Quantum Max Cut on a graph with 6 vertices and 7 edges, with weights

On 6 qubits, hᵢⱼ = (1 − SWAPᵢⱼ)/2 projects on a singlet. Bound the top eigenvalue λ of Σ w hᵢⱼ over the 7 edges:
w = 2 on 1–2, 4–6
w = 1 on 2–3, 2–4, 2–5, 3–4, 4–5

Bounds are rounded outwards (lower ones down, upper ones up). Percentages come from the printed bounds, and the share of λ that the matching achieves is rounded down.

Any state's score bounds λ from below. A maximum cut, {1,3,5,6} | {2,4}, misses 2–4, and scores 8/2 as a product state. Singlets on the matching 1–2, 4–6 leave 1/4 on the other edges, and score 4 + 5/4 = 5.25.

From above, a star of d edges has Σh ≤ (d+1)/2, so the positive parts of 2⟨h⟩ − 1 form a fractional matching. Its dual, yᵢ + yⱼ ≥ w with y = 2 on {4} and 1 on {1,2} (0 elsewhere), gives λ ≤ (9 + 4)/2 = 6.5.

Squares of Hermitian operators are nonnegative, and expand by h² = h and {hᵢⱼ, hᵢₖ} = (hᵢⱼ + hᵢₖ − hⱼₖ)/2. Images are under the 4 symmetries generated by (3 5) and (1 6)(2 4).
  (7 − 5h₁₂ − 2(h₂₃ + h₂₅) − h₂₄)² = 49 − 32.5h₁₂ − 16(h₂₃ + h₂₅) − 8.5h₂₄ − 5(h₁₃ + h₁₅) − 2.5h₁₄ − (h₃₄ + h₄₅) − 2h₃₅, weight 10, 2 images
  (8 − 6h₁₂ − 2(h₂₃ + h₂₅) − h₂₄)² = 64 − 45h₁₂ − 19(h₂₃ + h₂₅) − 10h₂₄ − 6(h₁₃ + h₁₅) − 3h₁₄ − (h₃₄ + h₄₅) − 2h₃₅, weight 3, 2 images
The weighted sum is ≥ 0, with constant 2×10×49 + 2×3×64 = 1364. Dropping non-edges, each coefficient of −h should reach 230w:
  1–2, 4–6: 10×32.5 + 3×45 = 460
  2–3, 2–5, 3–4, 4–5: 10×16 + 10×1 + 3×19 + 3×1 = 230
  2–4: 2×10×8.5 + 2×3×10 = 230
So λ ≤ 1364/230 < 5.9305.

Diagonalization certifies 5.73205 ≤ λ ≤ 5.73206. Measured from the lower end, the stars are 13% off and these squares 3.5%. At level k of a hierarchy, a semidefinite program finds the best sum of squares of degree-k polynomials in Paulis or swaps:
  Pauli level 1 (7 moments): λ ≤ 7.5001, 31% off
  swap level 1 (24 moments): λ ≤ 5.7399, 0.14% off
  Pauli level 2 (24 moments): λ ≤ 5.7340, 0.034% off
  swap level 2 (31 moments, 0.1 s): λ ≤ 5.73206, <0.001% off

Uncertified ⟨h⟩ at swap level 1 (in brackets, the top eigenstate), for one edge of each symmetry class: 0.90 (0.90) on 1–2, 0.47 (0.47) on 2–3, 0.24 (0.23) on 2–4.

Total spin 3 scores 0. For each lower total spin S, the top eigenvalue, and its bound from swap level 1 with ⟨hS²⟩ = S(S+1)⟨h⟩ imposed:
  S = 2, irrep [5,1], dimension 6 − 1 = 5: x/2 ≈ 3.414, where x² − 8x + 8 = 0; bound 3.415
  S = 1, irrep [4,2], dimension 15 − 6 = 9: x/2 ≈ 5.732, where x² − 16x + 52 = 0; bound 5.740
  S = 0, irrep [3,3], dimension 20 − 15 = 5: x/2 ≈ 5.303, where x² − 14x + 36 = 0; bound 5.303
Only S = 1 has a bound reaching λ.

By the printed squares alone, the matching achieves 5.25/5.9305 ≥ 88.5% of λ.